The order of the levels of a one-electron model of Mn

In the continuum in three dimensions, H = −½∇² + V(r) in atomic units, with V(r) = −(1 + 24/(1 + 2.7(e^(1.4r) − 1)))/r. The parameters are round model values. A level's label starts with its number of radial nodes plus ℓ + 1. In what order do the bound levels come, as 25 spin-½ particles fill them, and how short a proof does each step have?

Bounds are rounded outwards (lower ones down, upper ones up), and each staircase's heights away from the curve that it bounds, sometimes with an extra margin. Gaps between levels come from the printed numbers.

At a fixed energy ε, w = √r times the radial function obeys w″ = Qw in the variable ln r, with Q = (ℓ + ½)² + 2r²(V − ε). By Sturm's theorem its zeros count the sector's levels below ε, and raising Q can only remove zeros. So a staircase above Q can prove that one level is below ε, and a staircase below Q that the next is above. The table lists consecutive levels from a validated integration, with the running number of states. It then gives the gap to the next level, between the middles of their intervals and relative to the lower one's binding energy, a separating ε, and the fewest steps found for the two staircases, with at most 60 each and round radii.

level | E between | states | gap | ε | steps
1s | −235.6 and −235.5 | 2 | 89% | −89 | 5 + 4
2s | −26.12 and −26.11 | 4 | 14% | – | none found
2p | −22.47 and −22.46 | 10 | 88% | −9 | 5 + 8
3s | −2.766 and −2.765 | 12 | 38% | −2.2 | 54 + 31
3p | −1.713 and −1.712 | 18 | 86% | −0.7 | 12 + 11
4s | −0.2333 and −0.2332 | 20 | 47% | −0.16 | 24 + 21
4p | −0.1246 and −0.1245 | 26 | 28% | −0.11 | 34 + 58
3d | −0.08945 and −0.08944 | 36 | 12% | – | none found
5s | −0.07873 and −0.07872 | 38 | 31% | – | none found
5p | −0.05446 and −0.05445 | 44 | – | – | –
In this model the 25 particles leave one place free in 4p.

Three of these pairs of staircases are written out below. On a step of height ±k², let a be k times its length in ln r. Then y = w′/w becomes k(y + k tanh a)/(k + y tanh a) for +k², and k(y − k tan a)/(k + y tan a) for −k². A finite first step starts w at y = k, and the last step adds a zero if it's entered with y < −k. A wall is an infinitely high step, which starts w at zero or ends the count. Each row gives the radius where a step ends, its height (proved in interval arithmetic), a, the new y and the zeros so far. The proof itself uses unrounded a and y.

For 1s < −89, Q = 0.25 − 2r + 178r² − 480r/(27e^(1.4r) − 17), and a staircase above Q must give at least one zero:
r | height | a | y | zeros
0.0145 | 0.26 | – | 0.5099 | 0
0.033 | −0.4 | 0.5201 | 0.1010 | 0
0.13 | −1.02 | 1.385 | −3.437 | 0
0.27 | 6.91 | 1.921 | 3.637 | 1
∞ | wall | – | – | 1

For 2s > −89, Q = 0.25 − 2r + 178r² − 480r/(27e^(1.4r) − 17), and a staircase below Q must give at most one zero:
r | height | a | y | zeros
0.0043 | 0.04 | – | 0.2000 | 0
0.0165 | −0.48 | 0.9317 | −0.5274 | 0
0.205 | −1.69 | 3.276 | −0.7432 | 1
∞ | 2.13 | – | k ≈ 1.459 | 1

For 2p < −9, Q = 2.25 − 2r + 18r² − 480r/(27e^(1.4r) − 17), and a staircase above Q must give at least one zero:
r | height | a | y | zeros
0.075 | 2.26 | – | 1.503 | 0
0.14 | −0.57 | 0.4712 | 0.5553 | 0
0.41 | −1.9 | 1.481 | −2.696 | 0
0.73 | 4.35 | 1.203 | 12.12 | 1
∞ | wall | – | – | 1

For 3s > −9, Q = 0.25 − 2r + 18r² − 480r/(27e^(1.4r) − 17), and a staircase below Q must give at most two zeros:
r | height | a | y | zeros
0.0034 | 0.08 | – | 0.2828 | 0
0.0093 | −0.2 | 0.4500 | 0.05118 | 0
0.018 | −0.59 | 0.5072 | −0.3623 | 0
0.036 | −1.32 | 0.7964 | −2.268 | 0
0.125 | −3.68 | 2.388 | −0.2215 | 1
0.54 | −4.77 | 3.196 | −0.3419 | 2
0.76 | −1.99 | 0.4821 | −1.237 | 2
∞ | 3.17 | – | k ≈ 1.780 | 2

For 3p < −0.7, Q = 2.25 − 2r + 1.4r² − 480r/(27e^(1.4r) − 17), and a staircase above Q must give at least two zeros:
r | height | a | y | zeros
0.043 | 2.26 | – | 1.503 | 0
0.074 | 0.4 | 0.3433 | 0.9590 | 0
0.105 | −0.63 | 0.2777 | 0.5450 | 0
0.14 | −1.47 | 0.3488 | 0.08947 | 0
0.185 | −2.24 | 0.4171 | −0.5590 | 0
0.285 | −3.01 | 0.7497 | −3.106 | 0
0.86 | −4.08 | 2.231 | −0.1690 | 1
1.1 | −3.1 | 0.4334 | −1.029 | 1
1.4 | −1.65 | 0.3098 | −1.938 | 1
1.95 | 1.32 | 0.3807 | −3.925 | 1
3.5 | 11.94 | 2.021 | 6.089 | 2
∞ | wall | – | – | 2

For 4s > −0.7, Q = 0.25 − 2r + 1.4r² − 480r/(27e^(1.4r) − 17), and a staircase below Q must give at most three zeros:
r | height | a | y | zeros
0.003 | 0.1 | – | 0.3162 | 0
0.0076 | −0.12 | 0.3220 | 0.1538 | 0
0.0145 | −0.44 | 0.4285 | −0.1349 | 0
0.0245 | −0.88 | 0.4920 | −0.6910 | 0
0.041 | −1.53 | 0.6369 | −2.737 | 0
0.12 | −3.83 | 2.102 | 0.1763 | 1
0.18 | −4.94 | 0.9012 | −2.392 | 1
1.3 | −6.83 | 5.167 | 1.028 | 3
1.85 | −4.16 | 0.7196 | −0.5266 | 3
2.6 | −1.25 | 0.3805 | −1.200 | 3
∞ | 3.27 | – | k ≈ 1.808 | 3